Quantum bond vibrations in a C₂₄H₁₄²⁻ skeleton with six six-membered rings

In a Su–Schrieffer–Heeger model without Coulomb terms, 26 π electrons in all, each of spin ½, move on 24 carbon atoms, bonded along 1–2–3–4–5–6–7–8–9–10–11–12–13–14–5, 1–17–16–4, 8–20–19–18–10, 9–14, 13–15–16, 18–24–23–22–21–19. The one-electron matrix h has −t on each of the 29 bonds, and each t is the coordinate of its own untruncated oscillator, with the potential (t − 1)²/κ and the quantum ω. In units of an unstrained bond's hopping, κ = 0.4 and ω = 0.1. Enclose the ground energy E, counted from the free oscillators' zero-point energy.

Bounds are rounded outwards (lower ones down, upper ones up), and both terms of a bond's energy are rounded so as to lower it. The tables' gaps come from the printed numbers.

At t = 1, det(x + h) = (x − 1)(x + 1)(x¹¹ − 14x⁹ − 2x⁸ + 69x⁷ + 16x⁶ − 148x⁵ − 41x⁴ + 137x³ + 41x² − 43x − 13)(x¹¹ − 14x⁹ + 2x⁸ + 69x⁷ − 16x⁶ − 148x⁵ + 41x⁴ + 137x³ − 41x² − 43x + 13). The occupied Hückel levels are −2.603, −2.312, −1.983, −1.837, −1.570, −1.426, −1.176, −1.131, −1.000, −0.829, −0.793, −0.303, 0.303, which before rounding give −33.322. A Lewis structure that doubles 1–17, 2–3, 4–16, 5–14, 6–7, 8–20, 9–10, 11–12, 13–15, 18–24, 19–21, at t = 1.4, gives E ≤ −11·2.4 = −26.4.

At any geometry the electrons' energy is at least −tr|X| + 2μ, with X = h − μ, and tr|X| ≤ tr(A + XA⁻¹X)/2 for every matrix A > 0. That is quadratic in the t's, so H lies above a set of softened harmonic oscillators. For μ = 0 and a diagonal A, each atom adds −A/2. A bond gains −ct², with c the mean of 1/A on its two atoms, and its ground energy is −c/(1 − κc) + (ω/2)(√(1 − κc) − 1).
A = 2, as in McClelland's bound, gives E ≥ −24·1 − 29(0.625 + 0.0053) = −42.2787. Better, take A = 1.8 on the 14 atoms with two bonds and 2.2 on the ten atoms with three bonds:
eight bonds of type 2–2: c = 5/9, 1 − κc = 7/9, energy −0.7143 − 0.006
twelve bonds of type 2–3: c = 50/99, 1 − κc = 79/99, energy −0.633 − 0.0054
nine bonds of type 3–3: c = 5/11, 1 − κc = 9/11, energy −0.5556 − 0.0048
So E ≥ −(14·1.8 + 10·2.2)/2 − 8·0.7203 − 12·0.6384 − 9·0.5604 = −42.0668.

From above, relaxing the bonds to t = 1 + κp, with p the bond order, moves the levels to −3.17, −2.83, −2.46, −2.27, −1.95, −1.75, −1.45, −1.40, −1.25, −1.04, −1.00, −0.37, 0.37, at an elastic cost of 3.890. From the unrounded levels, that determinant gives E ≤ −37.209, and mixing in states with one phonon and one electron–hole pair gives E ≤ −37.277 (60 ms). The unrounded levels' HOMO–LUMO gap goes from 0.491 to 0.632. The tables give upper minus lower bound relative to the upper bound's gain over Hückel, here 3.955. The choice A = |X|, with μ at the Fermi level, makes the inequality exact at one geometry. At the relaxed one its diagonal is 1.69, 1.68, 1.64, 1.93, 1.93, 1.65, 1.63, 1.98, 1.92, 1.93, 1.65, 1.63, 1.98, 1.92, 1.56, 1.99, 1.63, 1.93, 1.99, 1.56, 1.63, 1.69, 1.68, 1.64. The first two rows are worked above, and each later bound is a separate certificate with a full matrix A.
A | E ≥ | gap
a number | −42.2787 | 126%
by number of bonds | −42.0668 | 121%
|X| with every t ≈ 1.23 | −37.550 | 6.9%
|X| at the relaxed geometry | −37.517 | 6.1%
optimized (60 ms) | −37.498 | 5.6%

At the relaxed geometry the comparison potential touches the true one and is convex, so for classical nuclei that geometry is the global minimum (to 10⁻⁶ in energy). The optimized A leaves frequencies of 0.72 to 0.89 times ω. Against the determinant it loses 0.289, 3.2% of that in the potential's minimum and 96.8% in zero-point energy, while the phonon admixture gains 0.068. Uncertified:
bonds | Hückel p | relaxed t | mean t in the lower bound
1–2, 22–23 | 0.64 | 1.26 | 1.25
1–17, 21–22 | 0.68 | 1.28 | 1.27
2–3, 23–24 | 0.65 | 1.26 | 1.26
3–4, 18–24 | 0.63 | 1.25 | 1.25
4–5, 10–18 | 0.42 | 1.16 | 1.17
4–16, 18–19 | 0.52 | 1.21 | 1.20
5–6, 10–11 | 0.61 | 1.25 | 1.24
5–14, 9–10 | 0.51 | 1.21 | 1.20
6–7, 11–12 | 0.66 | 1.26 | 1.27
7–8, 12–13 | 0.57 | 1.23 | 1.22
8–9, 13–14 | 0.51 | 1.20 | 1.20
8–20, 13–15 | 0.54 | 1.22 | 1.22
9–14 | 0.55 | 1.22 | 1.22
15–16, 16–17, 19–20, 19–21 | 0.56 | 1.22 | 1.22

one change | range of relaxed t | E ≥, relaxed A | E ≥, optimized A | E ≤ | gap
ω = 0.03 | as above | −37.302 | −37.299 | −37.230 | 1.8%
ω = 0.3 | as above | −38.132 | −38.030 | −37.388 | 16%
ω = 0.5 | as above | −38.746 | −38.521 | −37.479 | 25%
ω = 1 | as above | −40.283 | −39.647 | −37.655 | 46%
κ = 0.1 | 1.04 to 1.07 | −34.376 | −34.374 | −34.313 | 6.2%
κ = 0.2 | 1.08 to 1.14 | −35.426 | −35.419 | −35.302 | 5.9%
κ = 0.3 | 1.12 to 1.21 | −36.473 | −36.460 | −36.290 | 5.7%
κ = 1.2 | 1.44 to 1.85 | unstable | −45.748 | −45.148 | 5.1%
κ = 1.5 | 1.53 to 2.07 | unstable | −48.851 | −48.096 | 5.1%